9 particles with the Yukawa repulsion exp(−2r)/r in a periodic 3D cell

9 identical classical particles lie in a periodic cell of volume 9, which is the primitive cell of a bcc lattice. They and their images interact by v(r) = exp(−2r)/r. Enclose e₀, the least value of the energy per particle e.

Bounds, including those on the frustration, are rounded outwards (lower ones down, upper ones up). Gaps come from the printed bounds.

The edges are 2.27, 2.27, 2.27, and the wave exp(2πik·x) with indices (n₁ n₂ n₃) has k² = q/3.434, where q = n₁² + n₂² + n₃² + n₁n₂ + n₁n₃ + n₂n₃. Take Ewald's split v = s + w with s = ∫ exp(−τr²) exp(−1/τ) dτ/√(πτ) over τ > π, and let a hat denote the Fourier transform. Then e = b + ½ Σ s(r) + ½ Σ m ŵ(k). The first sum is over a particle's partners and images, averaged over particles, and the second over k ≠ 0, with m = |Σ exp(2πik·x)|²/81. The constant is b = [ŵ(0) − w(0)]/2 = 0.84012. Both sums are nonnegative, so e₀ ≥ 0.8401.

A Bravais lattice fits if its reciprocal basis has integer indices with determinant ±9. The best found are:
basis | q | first three r (partners) | ½ Σ s | ½ Σ m ŵ | e, at most
(1 0 1) (2 −1 −1) (1 2 −2) | 3, 3, 5 | 0.861 (2), 1.09 (2), 1.118 (2) | 0.03818 | 0.03456 | 0.9129
(1 −1 −1) (1 2 −1) (2 −1 1) | 2, 5, 5 | 0.874 (2), 0.921 (2), 1.05 (2) | 0.05040 | 0.05978 | 0.9503
(2 −1 −1) (1 1 −2) (2 1 0) | 3, 3, 7 | 0.757 (2), 1.261 (6), 1.334 (6) | 0.0652 | 0.0464 | 0.9518
(1 0 1) (1 0 −2) (1 −3 1) | 3, 3, 6 | 0.757 (2), 1.235 (6), 1.449 (12) | 0.0653 | 0.0465 | 0.9520
The best of 304 numerical descents is lower by 0.0183. Its fractional coordinates are about (0 0 0), (0 0.56 0.97), (0.1 0.2 0.67), (0.1 0.45 0.4), (0.5 0.16 0.97), (0.5 0.9 0.5), (0.53 0.34 0.5), (0.53 0.74 0), (0.83 0.7 0.4). A particle's nearest partners average 0.67 at 0.94, 0.67 at 0.98, 1.33 at 1.01, 0.67 at 1.04, 1.33 at 1.06 and 1.33 at 1.10, and its verified energy gives e₀ ≤ 0.8946.

Following Delsarte and Yudin, move a function g(x) = Σ g_k cos(2πk·x)/9 from the first sum to the second. Both stay nonnegative if g lies below s summed over images and g_k ≥ −ŵ(k), and the bound rises by [g₀ − g(0)]/2. Linear programs find g, and Taylor bounds on boxes prove the inequality. Gaps are relative to the 0.0545 between b and the upper bound. Unused waves have g_k = 0, so their ½ Σ m ŵ is dropped, which is listed for the best trial on the same scale. The relaxed (dual) optimum can give an unused wave an impossible m ≤ −0.002, and the first with k² < 5.5 is named.
q up to | waves | lower bound | gap | dropped | violated | seconds
1 | 12 | 0.8535 | 75% | 49% | m(1 1 −1) = −0.33 | 0.1
2 | 18 | 0.8592 | 65% | 48% | m(2 0 −1) = −0.052 | 0.3
4 | 54 | 0.8762 | 34% | 8.3% | m(3 1 −2) = −0.20 | 0.3
8 | 140 | 0.8812 | 25% | under 0.1% | m(3 1 −2) = −0.19 | 0.2
12 | 248 | 0.8830 | 21% | under 0.1% | m(4 0 −1) = −0.035 | 0.5
16 | 380 | 0.8830 | 21% | under 0.1% | – | 0.3
So 0.8830 ≤ e₀ ≤ 0.8946.

Some waves of the best certificate, with m averaged over those related by symmetry (uncertified; 0 means zero within the solvers' tolerance):
indices | number | q | k | ŵ | ŵ + g_k | m, relaxed | m, trial
(1 0 0) | 12 | 1 | 0.540 | 0.236 | 0.255 | 0 | 0.00038
(1 1 −1) | 6 | 2 | 0.763 | 0.0543 | 0.0437 | 0 | 0.0046
(2 0 −1) | 24 | 3 | 0.935 | 0.0153 | 0.0018 | 0 | 0.079
(2 0 0) | 12 | 4 | 1.079 | 0.00471 | 0 | 0.64 | 0.25
(2 1 −1) | 24 | 5 | 1.207 | 0.00153 | 0 | 0.15 | 0.20
(3 −1 −1) | 8 | 6 | 1.322 | 0.000518 | 0.0037 | 0 | 0.18
(3 0 −1) | 48 | 7 | 1.428 | 0.000179 | 0 | 0.059 | 0.088
(2 2 −2) | 6 | 8 | 1.526 | 6.32×10⁻⁵ | 0 | 0.34 | 0.071
(3 0 0) | 12 | 9 | 1.619 | 2.26×10⁻⁵ | 6.5×10⁻⁵ | 0 | 0.071
Over all waves, and from unrounded values, the trial's ½ Σ (ŵ + g_k) m is 53% of the gap, with 24% from (3 −1 −1), and its pairs' s − g is the rest.

The infinite fcc crystal has e = 0.8802. This cell provably frustrates it, by between 0.0028 and 0.015 per particle.